Testing a trial state with one node for a quadratic-plus-quartic potential on the half-line

(a) A particle on the half-line x > 0, with ψ(0) = 0, has H = −d²/dx² + V with V = x⁴/4 − x²/2 (ħ²/2m = 1). E₀ < E₁ < … are its levels. Writing ψ = xf(x) makes f a radial function in 3 dimensions, with ∇²f = f″ + 2f′/x and weight x². The state f = (x² − 3/2)φ with φ = e^(−x²/2) has as many nodes as the eigenfunction of E₁, and mean energy C. Prove or refute the claim E₁ ≤ C.
(b) As in (a), with V = x⁴/2 − x²/2 and f = (x² − 1)φ.
(c) As in (a), with V = 2x⁴ − x²/2, f = (x² − 2/3)φ and φ = e^(−x²).

Bounds are rounded outwards (lower ones down, upper ones up), and C is rounded towards E₁. Gaps and percentages come from the rounded numbers as printed.

(a) The variational principle covers the trial state only if it is orthogonal to the exact lowest state. Here f′/φ = 7x/2 − x³. Averaging over the normalized φ², ⟨xⁿ⁺²⟩/⟨xⁿ⟩ = (n + 3)/2, so ⟨x²⟩ = 3/2, ⟨x⁴⟩ = 15/4, ⟨x⁶⟩ = 105/8 and ⟨x⁸⟩ = 945/16. Then
  norm = ⟨x⁴ − 3x² + 9/4⟩ = 15/4 − 9/2 + 9/4 = 3/2
  kinetic = ⟨x⁶ − 7x⁴ + 49x²/4⟩ = 105/8 − 105/4 + 147/8 = 21/4
  potential = ⟨x⁸/4 − 5x⁶/4 + 33x⁴/16 − 9x²/8⟩ = 945/64 − 525/32 + 495/64 − 27/16 = 141/32
so C = (21/4 + 141/32)/(3/2) = 103/16 > 6.43.

The harmonic potential V₀ = x² has levels eₙ = 4n + 3. Since
  V − V₀ + 9/4 = x⁴/4 − 3x²/2 + 9/4 = (1/4)(x² − 3)² ≥ 0
min–max gives E₁ ≥ 7 − 9/4 = 19/4.

A second Ritz value is always an upper bound. Take φ = e^(−5x²/8) and the orthogonal χ = (x² − 6/5)φ. Matrix elements are taken as (g, Hh) = ∫(g′h′ + Vgh). Averaging over the normalized φ², ⟨xⁿ⁺²⟩/⟨xⁿ⟩ = 2(n + 3)/5, so ⟨x²⟩ = 6/5, ⟨x⁴⟩ = 12/5, ⟨x⁶⟩ = 168/25 and ⟨x⁸⟩ = 3024/125. Then
  (φ, Hφ) = ⟨x⁴/4 + 17x²/16⟩ = 3/5 + 51/40 = 15/8
  (φ, Hχ) = ⟨x⁶/4 + 61x⁴/80 − 151x²/40⟩ = 42/25 + 183/100 − 453/100 = −51/50
  (χ, Hχ) = ⟨x⁸/4 + 37x⁶/80 − 719x⁴/100 + 1153x²/100⟩ = 756/125 + 777/250 − 2157/125 + 3459/250 = 717/125
  ‖χ‖² = ⟨x⁴ − 12x²/5 + 36/25⟩ = 12/5 − 72/25 + 36/25 = 24/25
The Ritz values solve (E − 15/8)(E − 239/40) = 867/800, so E₀ ≤ 157/40 − √((41/20)² + 867/800) < 1.63 and E₁ ≤ 157/40 + √((41/20)² + 867/800) < 6.23. That is less than C, so the claim is true here.

So 4.75 ≤ E₁ ≤ 6.23, a gap of 33% of the spacing E₁ − E₀ (4.44). Numerically (uncertified) E₁ ≈ 6.051. On the same scale the lower bound misses it by 29%, and the upper by 4.0%.

(b) Here f′/φ = 3x − x³. Averaging over the normalized φ², ⟨xⁿ⁺²⟩/⟨xⁿ⟩ = (n + 3)/2, so ⟨x²⟩ = 3/2, ⟨x⁴⟩ = 15/4, ⟨x⁶⟩ = 105/8 and ⟨x⁸⟩ = 945/16. Then
  norm = ⟨x⁴ − 2x² + 1⟩ = 15/4 − 3 + 1 = 7/4
  kinetic = ⟨x⁶ − 6x⁴ + 9x²⟩ = 105/8 − 45/2 + 27/2 = 33/8
  potential = ⟨x⁸/2 − 3x⁶/2 + 3x⁴/2 − x²/2⟩ = 945/32 − 315/16 + 45/8 − 3/4 = 471/32
so C = (33/8 + 471/32)/(7/4) = 603/56 > 10.76.

Let ξ = P exp(−∫W dx) have one node in x > 0. States that vanish at ξ's node form a subspace of codimension one, on which Barta's argument works on each side, so E₁ ≥ inf U with U = Hξ/ξ = V + div W − W² + (2WP′ − ∇²P)/P and div W = W′ + 2W/x. W is chosen to cancel the pole, and primes mean d/dx. Take P = x² − 1 and W = 3x/2. Then
  2WP′ − ∇²P = 6x² − 6 = 6(x² − 1)
  V + div W − W² = x⁴/2 − 11x²/4 + 9/2
  U = x⁴/2 − 11x²/4 + 21/2
  U − 215/32 = x⁴/2 − 11x²/4 + 121/32 = (1/2)(x² − 11/4)² ≥ 0
so E₁ ≥ 215/32 > 6.71.

Take φ = e^(−3x²/4) and the orthogonal χ = (x² − 1)φ. Averaging over the normalized φ², ⟨xⁿ⁺²⟩/⟨xⁿ⟩ = (n + 3)/3, so ⟨x²⟩ = 1, ⟨x⁴⟩ = 5/3, ⟨x⁶⟩ = 35/9 and ⟨x⁸⟩ = 35/3. Then
  (φ, Hφ) = ⟨x⁴/2 + 7x²/4⟩ = 5/6 + 7/4 = 31/12
  (φ, Hχ) = ⟨x⁶/2 + 5x⁴/4 − 19x²/4⟩ = 35/18 + 25/12 − 19/4 = −13/18
  (χ, Hχ) = ⟨x⁸/2 + 3x⁶/4 − 9x⁴ + 47x²/4⟩ = 35/6 + 35/12 − 15 + 47/4 = 11/2
  ‖χ‖² = ⟨x⁴ − 2x² + 1⟩ = 5/3 − 2 + 1 = 2/3
The Ritz values solve (E − 31/12)(E − 33/4) = 169/216, so E₀ ≤ 65/12 − √((17/6)² + 169/216) < 2.45 and E₁ ≤ 65/12 + √((17/6)² + 169/216) < 8.39. That is less than C, so the claim is true here.

So 6.71 ≤ E₁ ≤ 8.39, a gap of 29% of the spacing E₁ − E₀ (5.82). Numerically (uncertified) E₁ ≈ 8.237. On the same scale the lower bound misses it by 26%, and the upper by 2.6%.

(c) Here f′/φ = 10x/3 − 2x³. Averaging over the normalized φ², ⟨xⁿ⁺²⟩/⟨xⁿ⟩ = (n + 3)/4, so ⟨x²⟩ = 3/4, ⟨x⁴⟩ = 15/16, ⟨x⁶⟩ = 105/64 and ⟨x⁸⟩ = 945/256. Then
  norm = ⟨x⁴ − 4x²/3 + 4/9⟩ = 15/16 − 1 + 4/9 = 55/144
  kinetic = ⟨4x⁶ − 40x⁴/3 + 100x²/9⟩ = 105/16 − 25/2 + 25/3 = 115/48
  potential = ⟨2x⁸ − 19x⁶/6 + 14x⁴/9 − 2x²/9⟩ = 945/128 − 665/128 + 35/24 − 1/6 = 167/48
so C = (115/48 + 167/48)/(55/144) = 846/55 > 15.38.

Take P = x² − 2/3 and W = 9x/4. Then
  2WP′ − ∇²P = 9x² − 6 = 9(x² − 2/3)
  V + div W − W² = 2x⁴ − 89x²/16 + 27/4
  U = 2x⁴ − 89x²/16 + 63/4
  U − 95/8 = 2x⁴ − 89x²/16 + 31/8 = 2(x² − 89/64)² + 15/2048 ≥ 0
so E₁ ≥ 95/8 > 11.87.

Take φ = e^(−5x²/4) and the orthogonal χ = (x² − 3/5)φ. Averaging over the normalized φ², ⟨xⁿ⁺²⟩/⟨xⁿ⟩ = (n + 3)/5, so ⟨x²⟩ = 3/5, ⟨x⁴⟩ = 3/5, ⟨x⁶⟩ = 21/25 and ⟨x⁸⟩ = 189/125. Then
  (φ, Hφ) = ⟨2x⁴ + 23x²/4⟩ = 6/5 + 69/20 = 93/20
  (φ, Hχ) = ⟨2x⁶ + 91x⁴/20 − 169x²/20⟩ = 42/25 + 273/100 − 507/100 = −33/50
  (χ, Hχ) = ⟨2x⁸ + 67x⁶/20 − 809x⁴/50 + 1207x²/100⟩ = 378/125 + 1407/500 − 2427/250 + 3621/500 = 843/250
  ‖χ‖² = ⟨x⁴ − 6x²/5 + 9/25⟩ = 3/5 − 18/25 + 9/25 = 6/25
The Ritz values solve (E − 93/20)(E − 281/20) = 363/200, so E₀ ≤ 187/20 − √((47/10)² + 363/200) < 4.47 and E₁ ≤ 187/20 + √((47/10)² + 363/200) < 14.24. That is less than C, so the claim is true here.

So 11.87 ≤ E₁ ≤ 14.24, a gap of 25% of the spacing E₁ − E₀ (9.63). Numerically (uncertified) E₁ ≈ 14.047. On the same scale the lower bound misses it by 23%, and the upper by 2.0%.